Electron capture from F⁸⁺ (n = 3) into Al¹²⁺ (n = 4)

An electron in ℝ³ has H = −½Δ − 13/r_A − 9/r_B in atomic units, with A and B fixed R apart. In ξ = (r_A+r_B)/R and η = (r_B−r_A)/R, the level 4pσ of AlF²¹⁺ has axial angular momentum m = 0, 2 nodes in ξ and one node in η, and 5dσ has one more in η (the names are those of the united atom). How close do their energies E come for 2 ≤ R ≤ 3.5?

Bounds are rounded outwards (lower ones down, upper ones up). Percentages and the tables' bounds on the gap come from the printed numbers.

A's n = 4 parabolic state with n₁ = 2, n₂ = 1 has E ≈ −169/32 − 9/R + 54/(13R²) + 648/(169R³), and B's n = 3 state with n₂ = 0 has E ≈ −9/2 − 13/R + 13/R² − 104/(9R³). To order 1/R these uncertified curves meet at 4/(25/32) = 5.12, and with all their terms at 3.49. Their combinations have 1 + 0 = 1 or 2 nodes in η.

With E = −2p²/R², 2r_Ar_B(H−E) is the sum of X = −∂(ξ²−1)∂ + p²(ξ²−1) − 22Rξ on ξ > 1 and Y = −∂(1−η²)∂ + p²(1−η²) − 4Rη on |η| < 1. Both levels use X's third eigenvalue α, with Y's second or third β. Those never coincide, so 4pσ and 5dσ can't cross. As α + β grows with p and vanishes at a level, the level is above a trial energy exactly when α + β > 0 there. On Laguerre and Legendre series, X and Y are diagonal plus a sum of squares. Dropping the squares beyond a cut gives exact floors under α and β, and zeroing the coefficients beyond it gives ceilings.
At R = 2.84 and p = 5.66, 4pσ has α ≤ −20.39 and β ≤ 20.31, so α + β ≤ −0.08, and 5dσ has α ≥ −20.40 and β ≥ 20.47, so α + β ≥ 0.07. In Y, 32.04(1−η²) − 11.36η crests at η = −0.18 with the value 33.0, 12.7 above 4pσ's β ≈ 20.3, so the electron has to tunnel from B to A.

At 2.84, cuts at N Laguerre and L Legendre terms give:
N | L | 4pσ | 5dσ | apart by at least | time
4 | 4 | [−10.4, −7.8] | [−9.5, −7.1] | overlap | 6 ms
4 | 6 | [−8.52, −7.93] | [−8.03, −7.79] | overlap | 6 ms
4 | 8 | [−8.025, −7.943] | [−7.964, −7.918] | overlap | 5 ms
5 | 10 | [−7.9573, −7.9564] | [−7.9319, −7.9313] | 0.0245 | 6 ms
5 | 12 | [−7.9566, −7.9564] | [−7.9315, −7.9313] | 0.0249 | 7 ms

From 2 to 3.5 the two trade places. The last column has each one's probability (uncertified) of being on B's side of the crest in Y's potential.
R | 4pσ | 5dσ | gap ≤ | on B
2 | [−9.03, −9.02] | [−8.81, −8.80] | 0.23 | 0.78, 0.22
2.7 | [−8.089, −8.088] | [−8.054, −8.053] | 0.036 | 0.66, 0.34
2.8 | [−7.993, −7.992] | [−7.967, −7.966] | 0.027 | 0.44, 0.56
2.84 | [−7.95651, −7.95650] | [−7.93136, −7.93135] | 0.0252 | 0.32, 0.68
2.9 | [−7.907, −7.906] | [−7.880, −7.879] | 0.028 | 0.17, 0.83
3 | [−7.829, −7.828] | [−7.794, −7.793] | 0.036 | 0.05, 0.95
3.5 | [−7.511, −7.510] | [−7.417, −7.416] | 0.095 | <0.01, >0.99

A table says nothing between its rows, but the product RE falls as R grows, by the virial theorem. So on a stretch [x, y] the gap is at least (y × 5dσ's floor at y − x × 4pσ's ceiling at x)/y. For instance,
on [3.46, 3.5], (3.46×7.533 − 3.5×7.417)/3.5 ≥ 0.0299;
on [3.423, 3.46], (3.423×7.554 − 3.46×7.443)/3.46 ≥ 0.0302;
on [3.389, 3.423], (3.389×7.573 − 3.423×7.469)/3.423 ≥ 0.0287;
on [2.8418, 2.846], (2.8418×7.954 − 2.846×7.927)/2.846 ≥ 0.0152;
on [2.8376, 2.8418], (2.8376×7.958 − 2.8418×7.93)/2.8418 ≥ 0.0162;
on [2.8334, 2.8376], (2.8334×7.962 − 2.8376×7.934)/2.8376 ≥ 0.0162;
on [2.026, 2.078], (2.026×8.98 − 2.078×8.71)/2.078 ≥ 0.0452;
on [2, 2.026], (2×9.02 − 2.026×8.77)/2.026 ≥ 0.134.
112 stretches prove a gap of at least 0.0150, 245 stretches (2.0 s) prove 0.0230, and 524 stretches (4.2 s) prove 0.0247. So the least gap is in [0.0247, 0.0252], which fixes it to 2.0%; its top end is 0.56% of F⁸⁺'s n = 3 binding energy.